Lattice gas on the rhombohedral lattice of chains, with a hard core, V₂, V₃ and V₄

The infinite rhombohedral lattice of chains consists of the integer points (x, y, z) with x − y ≡ z mod 3, with metric R² = 10x² + 10xy + 10y² + z². Each site has an occupation n = 0 or 1, and H = Σ V nᵢnⱼ, counting each pair once, with couplings labelled by symmetry class. No two particles may form a pair of class 1.

class | R² | example | pairs per site
1 | 9 | (0,0,0) to (0,0,3) | 1
2 | 11 | (0,0,0) to (1,0,1) | 3
3 | 14 | (0,0,0) to (0,1,2) | 3
4 | 26 | (0,0,0) to (1,0,4) | 3

Bound the least energy per site E₀ at each density θ from 0 to close packing, for (V₂, V₃, V₄) = (20, 22, 21), (5, 4, 1) and (8, 1, 8).

With spatial averages θ = ⟨n⟩ and P = ⟨nᵢnⱼ⟩, the energy per site is E = 3V₂P₂ + 3V₃P₃ + 3V₄P₄. An inequality that holds in every state of a small cluster can be averaged over all the cluster's symmetry images. That makes it a linear constraint on these moments in any configuration, periodic or not. Below, a, b, c, … are the values on a cluster's sites, in order, and brackets give the classes of their pairs. Coexisting domains of two structures attain the chord between their points (θ, E). Kanamori's method proves a chord to be E₀ by writing E minus the chord as a sum of nonnegative terms.

For (20, 22, 21), E = 60P₂ + 66P₃ + 63P₄. A search of periodic cells suggests these structures, with moments (θ, P₂, P₃, P₄):
I: the empty lattice; (0, 0, 0, 0); E = 0
II: particles only where z ≡ 0 mod 5 (5-site cell, space group R-3m); (1/5, 0, 0, 0); E = 0
III: particles only where z ≡ 0, 1 mod 6 (6-site cell, space group P-3m1); (1/3, 1/6, 0, 0); E = 10
IV: particles only where z ≡ 0, 1, 2 mod 7 (7-site cell, space group R-3m); (3/7, 2/7, 1/7, 0); E = 186/7
V: particles only where x + z ≡ 0 mod 2 (2-site cell, space group C2/m); (1/2, 1/3, 1/6, 1/6); E = 83/2

Chord I–II is exact, as E = 60P₂ + 66P₃ + 63P₄ ≥ 0.
On the 5-site cluster a (0,1,−1), b (0,0,0), c (1,0,1), d (0,1,2), e (0,0,3) [ad, be excluded; ab, bc, cd, de in class 2; ac, bd, ce in 3; ae in 4], the integer N = a+b+c+d+e has ⟨N⟩ = 5θ and ⟨N²⟩ = 5θ + 8P₂ + 6P₃ + 2P₄, so (N−1)(N−2) ≥ 0 gives L₁ = 1 − 5θ + 4P₂ + 3P₃ + P₄ ≥ 0.
Chord II–III is exact, as E − (75θ − 15) = 15L₁ + 21P₃ + 48P₄ ≥ 0.
On the triangle a (0,0,0), b (1,0,1), c (0,1,2) [ab, bc in 2; ac in 3], (a−b+c)(a−b+c−1) ≥ 0 gives L₂ = θ − 2P₂ + P₃ ≥ 0.
On the parallelogram a (0,1,−1), b (0,0,0), c (0,1,2), d (0,0,3) [ac, bd excluded; ab, cd in 2; bc in 3; ad in 4], N = a+b+c+d has ⟨N⟩ = 4θ and ⟨N²⟩ = 4θ + 4P₂ + 2P₃ + 2P₄, so (N−1)(N−2) ≥ 0 gives L₃ = 1 − 4θ + 2P₂ + P₃ + P₄ ≥ 0.
Chord III–IV is exact, as E − (174θ − 48) = 18L₂ + 48L₃ + 15P₄ ≥ 0.
On (0,0,0), (1,0,1), (0,0,3) [ac excluded; ab in 2; bc in 3], (a−b+c)(a−b+c−1) ≥ 0 gives L₄ = θ − P₂ − P₃ ≥ 0.
Chord IV–V is exact, as E − (209θ − 63) = 23L₂ + 63L₃ + 20L₄ ≥ 0.
On (0,0,0), (0,0,3) [excluded], L₅ = ⟨(1−a)(1−b)⟩ = 1 − 2θ ≥ 0.
Also 1/2 − θ = (1/2)L₅, so V is close-packed.

So at chemical potential μ the ground state has θ = 1/5 for 0 < μ < 75, θ = 1/3 for 75 < μ < 174 and θ = 3/7 for 174 < μ < 209. A linear program at fixed θ also bounds E₀, starting from the range that the one-site moment leaves each term alone (Fréchet's inequalities). The table gives its bound at the θ of II, III, IV and V as larger clusters are admitted, and the worst gap there, relative to |E| = 83/2 of V.

θ | 1/5 | 1/3 | 3/7 | 1/2 | gap
each term alone (Fréchet) | 0 | 0 | 0 | 0 | 100%
plus L on ≤ 2 sites | 0 | 0 | 0 | 0 | 100%
plus L on ≤ 3 sites | 0 | 0 | 0 | 0 | 100%
plus L on ≤ 4 sites | 0 | 10 | 186/7 | 83/2 | 0
plus L on ≤ 5 sites | 0 | 10 | 186/7 | 83/2 | 0

For (5, 4, 1), E = 15P₂ + 12P₃ + 3P₄. The candidates are:
I: θ = 0, E = 0
II: θ = 1/5, E = 0
VI: particles only where z ≡ 0 mod 4 (4-site cell, space group R-3m); (1/4, 0, 0, 1/4); E = 3/4
VII: particles only where z ≡ 0, 1 mod 5 (5-site cell, space group R-3m); (2/5, 1/5, 0, 1/5); E = 18/5
VIII: particles only where z ≡ 0 mod 2 (2-site cell, space group R-3m); (1/2, 0, 1/2, 1/2); E = 15/2

Chord I–II is exact, as E = 15P₂ + 12P₃ + 3P₄ ≥ 0.
Chord II–VI is exact, as E − (15θ − 3) = 3L₁ + 3P₂ + 3P₃ ≥ 0.
On (0,0,−3), (0,0,0), (1,0,1) [ab excluded; bc in 2; ac in 4], (a+b−c)(a+b−c−1) ≥ 0 gives L₆ = θ − P₂ − P₄ ≥ 0.
Chord VI–VII is exact, as E − (19θ − 4) = 4L₁ + L₆ ≥ 0.
Chord VII–VIII is exact, as E − (39θ − 12) = 12L₃ + 9L₆ ≥ 0.
So θ = 1/5 for 0 < μ < 15, θ = 1/4 for 15 < μ < 19 and θ = 2/5 for 19 < μ < 39. At θ = 1/2 the linear program's bound, with Fréchet's inequalities always kept, drops from 15/2 to 11/2 without L₃ and 21/4 without L₆. No other single L matters there.

For (8, 1, 8), E = 24P₂ + 3P₃ + 24P₄. The candidates are:
I: θ = 0, E = 0
II: θ = 1/5, E = 0
IX: particles only where z ≡ 0, 2 mod 7 (7-site cell, space group R-3m); (2/7, 0, 1/7, 0); E = 3/7
IV: θ = 3/7, E = 51/7
V: θ = 1/2, E = 25/2

Chord I–II is exact, as E = 24P₂ + 3P₃ + 24P₄ ≥ 0.
Chord II–IX is exact, as E − (5θ − 1) = L₁ + 20P₂ + 23P₄ ≥ 0.
On a (1,0,−2), b (0,1,−1), c (0,0,0), d (1,0,1), e (0,1,2), f (0,0,3), add these lines, whose means follow the arrows:
  c + d → 2θ
  −cd → −P₂
  −(ac + bd + ce + df) → −4P₃
  ae + bf → 2P₄
Over 27 allowed states the least sum is 0, so L₇ = 2θ − P₂ − 4P₃ + 2P₄ ≥ 0.
Chord IX–IV is exact, as E − (48θ − 93/7) = (93/7)L₃ + (18/7)L₇ + (39/7)P₄ ≥ 0.
Chord IV–V is exact, as E − (73θ − 24) = L₂ + 24L₃ + 22L₄ ≥ 0.
So θ = 1/5 for 0 < μ < 5, θ = 2/7 for 5 < μ < 48 and θ = 3/7 for 48 < μ < 73. At θ = 1/2 the linear program's bound drops from 25/2 to 12 without L₂, 159/26 without L₃ and 381/34 without L₄. No other single L matters there.

The searches whose results were kept took 1 s.